2 + 10 unequal charges on the sphere S² with the Yukawa repulsion exp(−2r)/r

12 classical particles lie on the unit sphere in ℝ³: 2 of kind A with charge q = 1 and 10 of kind B with charge q = 3. A pair at chord distance r has the energy qq′ times exp(−2r)/r. Enclose the lowest total energy E₀.

Bounds are rounded outwards (lower ones down, upper ones up). Unless stated otherwise, gaps come from the printed bounds, and shares of the gap are rounded so that they add up.

Write exp(−2r)/r as f(t), with t = x·y = 1 − r²/2. The zonal polynomials of S² are P₁ = t, P₂ = (3t² − 1)/2, P₃ = (5t³ − 3t)/2, P₄ = (35t⁴ − 30t² + 3)/8, … By the addition theorem, Σ_ij z_i z_j P_k(t_ij) ≥ 0 for any weights z.

First take z = q. Then any h = Σ c_k P_k ≤ f with c₁, c₂, … ≥ 0 gives E₀ ≥ [1024c₀ − 92h(1)]/2, as Σq = 32 and Σq² = 92. That is the Delsarte–Yudin problem for M = 256/23 ≈ 11.13 equal particles. If their low multipoles vanished, a particle's partners would have Σ t^j = M⟨t^j⟩ − 1, with the uniform average ⟨t^j⟩, that is −1, 2.7101, −1, 1.2261, −1, … The best h of degree m touches f at the nodes t of their Gauss or Radau rule, with weights w, and proves 46 Σ w f. The table uses the unrounded t and w.
m | t (w) | f(t) | lower bound
1 | −0.099 (10.13) | 0.03479 | 16.2
2 | −1 (2.44), 0.187 (7.69) | 0.009158, 0.06126 | 22.69
3 | −0.650 (4.65), 0.369 (5.48) | 0.01456, 0.09417 | 26.84
4 | −1 (0.84), −0.482 (4.47), 0.415 (4.82) | 0.009158, 0.01855, 0.1061 | 27.699

A single h touches f at the same t for all pairs, whatever their charges. Instead give pairs of the kinds a and b their own h_ab = c_ab + Σ G_k[a, b] P_k ≤ f. If the matrices G_k are positive semidefinite, each multipole term T_k = ½ Σ_ij q_i q_j G_k[a_i, a_j] P_k(t_ij) is nonnegative, and E is a constant plus Σ_pairs qq′(f − h_ab) + Σ T_k. A certificate of degree 4, checked in interval arithmetic, is
h_AA = 0.11015 + 0.2546 P₁ + 0.239 P₂ + 0.1749 P₃ + 0.0895 P₄
h_AB = 0.1074 + 0.2056 P₁ + 0.1718 P₂ + 0.1013 P₃ + 0.0368 P₄
h_BB = 0.09525 + 0.1661 P₁ + 0.1235 P₂ + 0.0587 P₃ + 0.0152 P₄
The G_k pass an exact positivity test, with determinants 1.8×10⁻⁵, 1.3×10⁻⁶, 4.9×10⁻⁶, 6.2×10⁻⁶. The constant is qq′c_ab for each pair, less ½q² Σ_k G_k[a, a] for each particle:
E₀ ≥ 1 × 0.11015 + 60 × 0.1074 + 405 × 0.09525 − 1 × 0.758 − 45 × 0.3635 = 28.0149.

Semidefinite programs give the best certificates. The middle columns are the dual optimum's nearest shell with at least 0.05 partners, as t (partners), and are uncertified.
degree | A around A | A around B | B around B | lower bound | seconds
1 | 0.024 (1) | −0.04 (2) | −0.108 (9) | 16.2 | 0.05
2 | 0.364 (1) | 0.274 (1.49) | 0.173 (6.85) | 22.76 | 0.08
4 | 0.71 (0.9) | 0.566 (0.78) | 0.388 (4.44) | 28.025 | 0.1
5 | −0.056 (0.16) | 0.576 (0.85) | 0.387 (4.4) | 28.055 | 0.1
9 | −0.007 (0.97) | 0.571 (0.86) | 0.394 (4.28) | 28.098 | 0.3
16 | −0.04 (0.85) | 0.57 (0.87) | 0.395 (4.27) | 28.100 | 0.5

The best of 800 numerical descents (point group C2v) has its nearest pairs in these ranges (up to four in a row).
pairs | t (partners) | energy of all such pairs
A around A | 0.4 (1) | 0.101
A around B | 0.61 (0.4), 0.54 (0.4), −0.37 to −0.4 (1), −1 (0.2) | 4.866
B around B | 0.44 to 0.37 (3.8), 0.29 (0.4), 0.07 (0.2), −0.29 (0.8) | 23.269
So 28.100 ≤ E₀ ≤ 28.236. Relative to the upper bound, the gap is 1.9% with a single h of degree 4, and with matrices 43% at degree 1, 19% at 2, 0.75% at 4, 0.64% at 5, 0.49% at 9 and 0.48% at 16.

From unrounded values, the last gap comes from f − h on BB pairs (40%), f − h on AA pairs (16%), T₅ (11%), f − h on AB pairs (8%) and other terms, each no larger (25% in all). In the degree-16 certificate, the top eigenvectors of G₁, G₂, …, times the charges, weight a B 2.35, 2.05, 1.62, 1.11, 0.38 times as much as an A, against the charge ratio 3.